Four strictly correlated electrons in a row of two Gaussian dots

On a continuous line, the density ρ is a sum of normalized peaks, with weights 1.5 for exp(−0.5x²) and 2.5 for exp(−0.5(x − 4)²). Pairs at distance d repel with w = 1/d − 1/√(d² + 16). V is the least mean repulsion of any plan, a joint distribution of the four positions with density ρ.

Bounds on the repulsion are rounded outwards (lower ones down, upper ones up), but the terms of a sum to the nearest. Gaps come from the printed numbers.

Let N(x) be the mean number to the left of x. For falling, convex w, Seidl's plan is optimal (Colombo, De Pascale and Di Marino): draw t uniformly from (0, 1), and put the electrons where N(x) = t, t + 1, t + 2 and t + 3. It keeps the count in every interval as steady as whole numbers allow. Here the electrons' territories meet at x = 0.43, 3.16 and 4.25.

To bound its energy, cut t into K equal slices. Since w is convex, a pair's mean repulsion in a slice is at least w at its mean distance (Jensen), and at most the chord of w there, drawn across all distances that the positions' ranges allow (w at the least, if they are unbounded). For K = 5, with the chords from unrounded positions:
t | ranges of the positions | mean positions | repulsion ≥ | ≤
0 to 0.2 | −∞ to −1.11, 0.43 to 0.84, 3.16 to 3.42, 4.25 to 4.47 | −1.615, 0.625, 3.293, 4.359 | 0.228 + 0.046 + 0.028 + 0.167 + 0.085 + 0.697 ≥ 1.25 | 1.52
0.2 to 0.4 | −1.11 to −0.62, 0.84 to 1.44, 3.42 to 3.64, 4.47 to 4.71 | −0.850, 1.110, 3.532, 4.584 | 0.286 + 0.060 + 0.036 + 0.199 + 0.099 + 0.709 ≥ 1.38 | 1.50
0.4 to 0.6 | −0.62 to −0.25, 1.44 to 2.32, 3.64 to 3.85, 4.71 to 4.99 | −0.433, 1.887, 3.746, 4.845 | 0.215 + 0.066 + 0.038 + 0.311 + 0.137 + 0.669 ≥ 1.43 | 1.59
0.6 to 0.8 | −0.25 to 0.08, 2.32 to 2.83, 3.85 to 4.05, 4.99 to 5.41 | −0.084, 2.600, 3.950, 5.183 | 0.165 + 0.072 + 0.039 + 0.504 + 0.177 + 0.572 ≥ 1.52 | 1.66
0.8 to 1 | 0.08 to 0.43, 2.83 to 3.16, 4.05 to 4.25, 5.41 to ∞ | 0.254, 3.005, 4.151, 5.858 | 0.158 + 0.078 + 0.033 + 0.632 + 0.147 + 0.356 ≥ 1.40 | 1.83

Averaging over the slices, with the last upper bound standing for V in gap/V:
K | V ≥ | V ≤ | gap/V | time
1 | 1.30 | no bound | – | 0.01 s
2 | 1.37 | 2.85 | 105% | 0.05 s
5 | 1.396 | 1.620 | 16% | 0.1 s
20 | 1.4104 | 1.4281 | 1.3% | 0.2 s
100 | 1.41151 | 1.41282 | 0.093% | 0.4 s
500 | 1.411605 | 1.411735 | 0.0092% | 2 s

The dual certificate is the Kantorovich potential u, whose slope at x is the leftward force from the other electrons when one is at x. With u(−∞) = 0, uncertified and from unrounded positions:
x | ρ | N(x) | the others | u′ | u
−2 | 0.081 | 0.034 | 0.5, 3.2, 4.3 | 0.17 | 0.26
−1.5 | 0.19 | 0.100 | 0.6, 3.3, 4.4 | 0.24 | 0.36
−1 | 0.36 | 0.238 | 0.9, 3.5, 4.5 | 0.29 | 0.50
−0.5 | 0.53 | 0.463 | 1.7, 3.7, 4.8 | 0.23 | 0.63
0 | 0.60 | 0.750 | 2.7, 4.0, 5.3 | 0.17 | 0.73
0.5 | 0.53 | 1.038 | −2.0, 3.2, 4.3 | 0.02 | 0.80
1 | 0.37 | 1.265 | −0.9, 3.5, 4.5 | −0.05 | 0.78
1.5 | 0.24 | 1.415 | −0.6, 3.7, 4.7 | 0.06 | 0.78
2 | 0.22 | 1.523 | −0.4, 3.8, 4.9 | 0.24 | 0.85
2.5 | 0.35 | 1.658 | −0.2, 3.9, 5.1 | 0.49 | 1.03
3 | 0.61 | 1.895 | 0.2, 4.1, 5.7 | 0.75 | 1.35
3.5 | 0.88 | 2.271 | −0.9, 1.0, 4.5 | 0.73 | 1.72
4 | 1.0 | 2.750 | 0.0, 2.7, 5.3 | −0.05 | 1.94
4.5 | 0.88 | 3.229 | −1.0, 0.9, 3.5 | −0.96 | 1.61
5 | 0.60 | 3.603 | −0.2, 2.3, 3.9 | −0.88 | 1.14
5.5 | 0.32 | 3.833 | 0.1, 2.9, 4.1 | −0.62 | 0.77
6 | 0.13 | 3.943 | 0.3, 3.1, 4.2 | −0.39 | 0.52
6.5 | 0.044 | 3.984 | 0.4, 3.1, 4.2 | −0.25 | 0.36

Moving the peaks, with their shapes fixed (K = 200):
centres | V ≥ | V ≤
0, 2 | 2.50061 | 2.50122
0, 3 | 1.76264 | 1.76315
0, 6 | 1.17826 | 1.17874
0, 8 | 1.11281 | 1.11338